A ladder of bounds on the lowest ¹Σg⁺, ³Σu⁺ and ¹Σu⁺ levels of F₂¹⁶⁺ at R = 0.6 bohr

Two electrons move in the continuum around fixed nuclei: F(1) and F(2) are a distance R apart, where R = 0.6. In atomic units Ĥ = h₁ + h₂ + 1/r₁₂, with h = −∇²/2 − 9/r_F(1) − 9/r_F(2). Energies omit the nuclear repulsion, 81/0.6 = 135. The point group is D∞h, of whose rotations about the z axis only multiples of 45° are used to sort the states. In each of the sectors ¹Σg⁺ (totally symmetric), ³Σu⁺ (transforming like z) and ¹Σu⁺, the levels are E₀ ≤ E₁ ≤ …, with each multiplet counted once. Enclose E₀.

Bounds are rounded outwards (lower ones and ρ down, upper ones up). Percentage gaps come from the printed numbers.

The simplest bound unites the centres. With the hydrogen-like g_A = −∇²/2 − 18/r_A, h = (1/2)g_F(1) + (1/2)g_F(2), so dropping the repulsion and filling each g's shells gives at least −324 for singlets (1s²) and −202.5 for triplets (1s 2s). The states of h below −12.1 are counted by the eigenvalues above 1 of its Birman–Schwinger kernel. Expanding that in 1300 Sturmians, with a bound on the rest, shows that eigenvalue number 15 is at most 0.977, so there are only 14: 4×σg + 2×σu + 2×πu + πg + δg. Gaussian orbitals |i⟩ approximate those, and 2×σg + 2×σu + πg + πu more allow for correlation. Bounds on their residuals prove h ≥ Σ eᵢ|i⟩⟨i| − 12.1(1 − P), where P projects on all 22. These are the main ones used below, with their radius about the centre of charge and their e:

orbital | √⟨r²⟩ | e
1σg | 0.334 | −57.003
1σu | 0.353 | −54.212
2σg | 0.426 | −25.127
3σg | 0.71 | −20.884
2σu | 0.77 | −18.837

¹Σg⁺ has 6·7/2 (σg⊗σg) + 4·5/2 (σu⊗σu) + 3·4/2 (πu⊗πu) + 2·3/2 (πg⊗πg) + 1·2/2 (δg⊗δg) = 41 configurations. ³Σu⁺ has 6·4 (σg⊗σu) + 3·2 (πu⊗πg) = 30 configurations. ¹Σu⁺ has 6·4 (σg⊗σu) + 3·2 (πu⊗πg) = 30 configurations. Without repulsion a configuration has its bare energy, the sum of its e. A state with an electron outside P is only known to lie above −57.003 − 12.1 = −69.103, a ceiling on every bound from these orbitals. Bazley's projection restores part of the repulsion: by Cauchy–Schwarz, 1/r₁₂ is at least the operator that is (Q r₁₂ Q)⁻¹ on a set Q of configurations and 0 elsewhere, so that replacement lowers every level.

Alone in Q, a configuration is lifted by 1/⟨r₁₂⟩, which is less than its true ⟨1/r₁₂⟩, while the others stay at their bare energies. The lowest few are:

sector | configuration | bare | ⟨r₁₂⟩ | bare + 1/⟨r₁₂⟩ | ⟨1/r₁₂⟩
¹Σg⁺ | (1σg)² | −57.003 − 57.003 = −114.006 | 0.4189 | −111.62 | 3.63
¹Σg⁺ | (1σu)² | −54.212 − 54.212 = −108.424 | 0.4362 | −106.13 | 3.79
¹Σg⁺ | 1σg 2σg | −57.003 − 25.127 = −82.130 | 0.4825 | −80.06 | 2.99
¹Σg⁺ | 1σg 3σg | −57.003 − 20.884 = −77.887 | 0.7212 | −76.50 | 1.88
³Σu⁺ | 1σg 1σu | −57.003 − 54.212 = −111.215 | 0.6138 | −109.59 | 1.75
³Σu⁺ | 1σu 2σg | −54.212 − 25.127 = −79.339 | 0.5362 | −77.47 | 2.27
³Σu⁺ | 1σg 2σu | −57.003 − 18.837 = −75.840 | 0.7839 | −74.56 | 1.56
³Σu⁺ | 1σu 3σg | −54.212 − 20.884 = −75.096 | 0.7376 | −73.74 | 1.66
¹Σu⁺ | 1σg 1σu | −57.003 − 54.212 = −111.215 | 0.2429 | −107.10 | 5.62
¹Σu⁺ | 1σu 2σg | −54.212 − 25.127 = −79.339 | 0.4751 | −77.23 | 2.94
¹Σu⁺ | 1σg 2σu | −57.003 − 18.837 = −75.840 | 0.7775 | −74.55 | 1.78
¹Σu⁺ | 1σu 3σg | −54.212 − 20.884 = −75.096 | 0.7285 | −73.72 | 1.84

With Q made of all configurations of the lowest orbitals (12 s in all), each sector's first two levels are bounded as follows:

orbitals | size of Q in ¹Σg⁺ | E₀ ≥ | E₁ ≥ | size of Q in ³Σu⁺ | E₀ ≥ | E₁ ≥ | size of Q in ¹Σu⁺ | E₀ ≥ | E₁ ≥
1 | 1 | −111.619 | −108.424 | 0 | −111.215 | −79.339 | 0 | −111.215 | −79.339
2 | 2 | −111.338 | −105.328 | 1 | −109.586 | −79.339 | 1 | −107.099 | −79.339
4 | 3 | −111.329 | −105.321 | 1 | −109.586 | −79.339 | 1 | −107.099 | −79.339
5 | 5 | −111.323 | −105.172 | 2 | −109.550 | −77.428 | 2 | −106.987 | −77.164
7 | 10 | −111.274 | −105.110 | 6 | −109.529 | −77.404 | 6 | −106.896 | −77.155
14 | 18 | −111.267 | −105.068 | 10 | −109.523 | −77.363 | 10 | −106.853 | −77.084
18 | 28 | −111.194 | −104.995 | 19 | −109.495 | −77.247 | 19 | −106.751 | −76.897
22 | 41 | −111.124 | −104.659 | 30 | −109.484 | −77.177 | 30 | −106.341 | −76.739

For a normalized ψ of K symmetrized correlated Gaussians, λ = ⟨Ĥ⟩ is an upper bound and r = (Ĥ − λ)ψ is the residual. If λ < ρ ≤ E₁, then (Ĥ − E₀)(Ĥ − ρ) ≥ 0, which gives Temple's E₀ ≥ λ − ‖r‖²/(ρ − λ). Even with half its kinetic energy, h is certified to stay above −107. So with T the electrons' kinetic energy and any s > 0, Ĥ + c ≥ (T + s)/2 for c = 214 + s/2. Dividing the product by Ĥ + c discounts the residual's short wavelengths, and gives the weighted bound E₀ ≥ λ − μ(ρ + c)/(ρ − λ) for a certified μ ≥ 2⟨r|(T + s)⁻¹|r⟩. Both norms are rounded up far enough to cover the rounding of λ.

¹Σg⁺ has ρ = −104.66, s = 50 and c = 239:

K | λ | ‖r‖² | μ | Temple's bound | weighted bound | seconds
2 | −108.130 | 3480 | 4.16 | −1111.1 | −269.184 | 0.1
4 | −109.773 | 2460 | 2.14 | −590.9 | −166.000 | 0.2
8 | −110.795 | 1650 | 0.452 | −379.8 | −120.693 | 0.4
16 | −110.965 | 718 | 0.0592 | −224.9 | −112.227 | 0.9
32 | −110.986 | 304 | 0.00518 | −159.1 | −111.097 | 1.9
64 | −110.98880 | 94.0 | 0.000283 | −125.9 | −110.99481 | 4.9
128 | −110.988899 | 37.2 | 2.24×10⁻⁵ | −116.87 | −110.989375 | 15

In the last row ρ − λ = 6.328899, so the weighted bound subtracts 2.24×10⁻⁵·134.34/6.328899 ≤ 0.000476.

³Σu⁺ has ρ = −77.18, s = 50 and c = 239:

K | λ | ‖r‖² | μ | Temple's bound | weighted bound | seconds
2 | −107.738 | 3530 | 3.74 | −223.3 | −127.544 | 0.1
4 | −109.050 | 2350 | 0.926 | −182.8 | −113.752 | 0.2
8 | −109.422 | 1100 | 0.102 | −143.6 | −109.934 | 0.5
16 | −109.4584 | 479 | 0.0163 | −124.3 | −109.5402 | 1.0
32 | −109.46439 | 152 | 0.00106 | −114.18 | −109.46971 | 2.2
64 | −109.464754 | 46.6 | 4.86×10⁻⁵ | −110.91 | −109.464998 | 6.2
128 | −109.4647700 | 31.1 | 5.80×10⁻⁶ | −110.429 | −109.4647991 | 18

In the last row ρ − λ = 32.2847700, so the weighted bound subtracts 5.80×10⁻⁶·161.82/32.2847700 ≤ 0.0000291.

¹Σu⁺ has ρ = −76.74, s = 50 and c = 239:

K | λ | ‖r‖² | μ | Temple's bound | weighted bound | seconds
2 | −104.035 | 3290 | 3.60 | −224.6 | −125.436 | 0.1
4 | −105.295 | 2220 | 0.948 | −183.1 | −110.682 | 0.2
8 | −105.682 | 1040 | 0.125 | −141.7 | −106.383 | 0.5
16 | −105.726 | 484 | 0.0288 | −122.5 | −105.888 | 1
32 | −105.7378 | 180 | 0.00217 | −111.95 | −105.7500 | 2.3
64 | −105.738596 | 67.5 | 0.000154 | −108.07 | −105.739458 | 5.8
128 | −105.7386475 | 33.3 | 1.17×10⁻⁵ | −106.89 | −105.7387130 | 17

In the last row ρ − λ = 28.9986475, so the weighted bound subtracts 1.17×10⁻⁵·162.26/28.9986475 ≤ 0.0000655.

Here are the lower bounds together. In brackets is each one's gap to the best upper bound, relative to the ionization energy (the ion's ground energy, from a separate trial function, less this level's upper bound: −56.999 + 110.988 = 53.989 for ¹Σg⁺, −56.999 + 109.464 = 52.465 for ³Σu⁺, −56.999 + 105.738 = 48.739 for ¹Σu⁺).

method | ¹Σg⁺ | ³Σu⁺ | ¹Σu⁺
united centres | −324 (395%) | −202.5 (177%) | −324 (448%)
bare | −114.006 (5.6%) | −111.215 (3.3%) | −111.215 (11%)
Bazley, one configuration | −111.619 (1.2%) | −109.586 (0.23%) | −107.099 (2.8%)
Bazley, 22 orbitals | −111.124 (0.25%) | −109.484 (0.037%) | −106.341 (1.2%)
Temple | −116.87 (11%) | −110.429 (1.8%) | −106.89 (2.4%)
weighted | −110.989375 (0.00088%) | −109.4647991 (0.000055%) | −105.7387130 (0.00013%)
E₀ ∈ | [−110.989375, −110.988899] | [−109.4647991, −109.4647700] | [−105.7387130, −105.7386475]

³Σu⁺ − ¹Σg⁺ is in [1.5240999, 1.5246050], and the first row whose bound on ³Σu⁺ proves that order is "Bazley, one configuration". ¹Σu⁺ − ¹Σg⁺ is in [5.2501860, 5.2507275], and the first row whose bound on ¹Σu⁺ proves that order is "Bazley, one configuration". Adding 135 for the centres puts ¹Σg⁺ above 24.010, at least 105.010 above separated ground-state F⁸⁺ + F⁸⁺ (−81/2 − 81/2 = −81). Adding 135 for the centres puts ³Σu⁺ above 25.535, at least 106.535 above separated ground-state F⁸⁺ + F⁸⁺. The lowest triplet is ³Σu⁺, as the same methods give ³Πu ≥ −80.274, ³Σg⁺ ≥ −79.912, ³Πg ≥ −77.481 and at least −70.459 in every other sector. The last trial functions have these means, which are not bounds (Σ runs over the electrons, and equivalent centres are averaged):

state | kinetic energy | r₁₂ | 1/r₁₂ | Σ1/r_F(1)
¹Σg⁺ | 73.072 | 0.525 | 2.527 | 10.366
³Σu⁺ | 81.710 | 0.617 | 1.734 | 10.717
¹Σu⁺ | 76.441 | 0.256 | 5.313 | 10.416